The first gap of a non-separable three-dimensional optical lattice, without searching the zone

An atom in the infinite continuum has H = −(∂x² + ∂y² + 1.5∂z²) + V, of period 2π in each coordinate, with

V = −0.4 C₁ − 0.6 C₂ − 0.4 C₃ − 0.4 C₄ − 0.3 C₅ + 0.4 C₆ − 0.2 C₇
C₁ = cos x
C₂ = cos y
C₃ = cos z
C₄ = cos 2y
C₅ = cos x cos y cos z
C₆ = cos y cos 2z
C₇ = cos 2y cos 2z

All quantities are dimensionless, and Eₙ(k) is the nth Bloch level. Bound Δ = min E₂(k) − max E₁(k).

Bounds are rounded outwards (lower ones down, upper ones up). Percentages and bounds on Δ come from the printed numbers.

First compare with separable potentials. For factors in [−1, 1], a product falls short of 1 by at most the sum of their shortfalls, and is at most the mean of their squares. Both bounds are exact at the origin:

−2 + cos x + cos y + cos z ≤ C₅ ≤ 1/2 + (1/6) cos 2x + (1/6) cos 2y + (1/6) cos 2z
−1 + cos y + cos 2z ≤ C₆ ≤ 1/2 + (1/4) cos 2y + (1/4) cos 4z
−1 + cos 2y + cos 2z ≤ C₇ ≤ 1/2 + (1/4) cos 4y + (1/4) cos 4z
V ≥ V₋ = −0.65 − 0.4 cos x − 0.05 cos 2x − 0.2 cos y − 0.45 cos 2y − 0.05 cos 4y − 0.4 cos z + 0.35 cos 2z − 0.05 cos 4z
V ≤ V₊ = 1 − 0.7 cos x − 0.9 cos y − 0.5 cos 2y − 0.7 cos z − 0.2 cos 2z + 0.1 cos 4z

Their bands are sums of one-dimensional bands, whose edges are periodic or antiperiodic levels. Leaving out the constants:

axis | V₋: band 1 starts above | V₋: band 2 starts above | V₊: band 1 ends below
x | −0.078 | 0.432 | −0.151
y | −0.053 | 0.333 | −0.405
z | −0.055 | 0.522 | −0.036

So E₁ ≤ 1 − 0.151 − 0.405 − 0.036 = 0.408 and, exciting along y, E₂ ≥ −0.65 − 0.078 + 0.333 − 0.055 = −0.45. These bounds overlap, so they don't decide whether there is a gap.

Next put walls at x, y, z = ±π. Every Bloch state is allowed by free (Neumann) walls, and every state within hard (Dirichlet) walls obeys any Bloch condition. So at all k, E₂ is at least the second free level N₂, and E₁ at most the first hard level D₁. The box's states separate by parity. Term by term V ≥ −(0.4×1 + 0.6×1 + 0.4×1 + 0.4×1 + 0.3×1 + 0.4×1 + 0.2×1) = −2.7, and subdividing the cell proves V ≥ v = −1.91.

The factor cosⁿ(x/2) vanishes on the walls, and has ⟨−∂x²⟩ = n²/(8n − 4) and ⟨cos hx⟩ = n!²/[(n − h)!(n + h)!]. The product with n = 1, 2 and 1 has kinetic energy 1/4 + 1/3 + 3/8, and ⟨C₁⟩ = 1/2, ⟨C₂⟩ = 2/3, ⟨C₃⟩ = 1/2, ⟨C₄⟩ = 1/6, ⟨C₅⟩ = 1/6, ⟨C₆⟩ = 0 and ⟨C₇⟩ = 0. So D₁ ≤ 0.042.

N₂ is the least of the second all-even free level and the other parities' lowest ones.

In large bases of sines and cosines, Ritz's method and a Schur complement, with V ≥ −1.91 on the omitted functions, give:

walls | first function | its energy | lowest level | second level
free | 1 | 0 | [−0.365, −0.364] | [0.777, 0.778]
free | sin(z/2) | 0.575 | [0.266, 0.267] | –
free | sin(y/2) | 0.55 | [0.404, 0.405] | –
free | sin(x/2) | 0.45 | [0.16717, 0.16718] | –
free | sin(y/2) sin(z/2) | 1.125 | [0.995, 0.996] | –
free | sin(x/2) sin(z/2) | 1.025 | [0.722, 0.723] | –
free | sin(x/2) sin(y/2) | 1 | [0.879, 0.880] | –
free | sin(x/2) sin(y/2) sin(z/2) | 1.6125 | [1.546, 1.547] | –
hard | cos(x/2) cos(y/2) cos(z/2) | 0.1375 | [−0.02841, −0.02840] | –

So N₂ ≥ 0.16717, from the sin(x/2) level, D₁ ≤ −0.02840, and Δ ≥ 0.19557. Conversely, E₂ ≤ 0.16718 at k = (1/2, 0, 0) and E₁ ≥ −0.02841 at (1/2, 1/2, 1/2), so Δ ≤ 0.19559. Reflected in the walls, a box's states are Bloch states, and here the walls lose nothing within the precision. Smaller bases, with at least one function for each level, fall short of that upper bound on Δ as follows.

kinetic energy up to | free functions | N₂ ≥ | D₁ ≤ | Δ ≥ | relative shortfall | time
1 | 10 | −0.83 | 0.14 | −0.97 | 596% | 30 ms
2.5 | 28 | 0.11 | 0.14 | −0.03 | 115% | 87 ms
5 | 65 | 0.164 | −0.013 | 0.177 | 9.5% | 34 ms
10 | 158 | 0.16713 | −0.02778 | 0.19491 | 0.35% | 42 ms
20 | 400 | 0.16717 | −0.02839 | 0.19556 | 0.015% | 72 ms

Moving one pair of walls to 0 and 2π gives N₂ ≥ −0.267 and D₁ ≤ 0.473 for x; N₂ ≥ −0.313 and D₁ ≤ 0.754 for y; N₂ ≥ −0.163 and D₁ ≤ 0.45 for z. Each of these fails to separate the bands.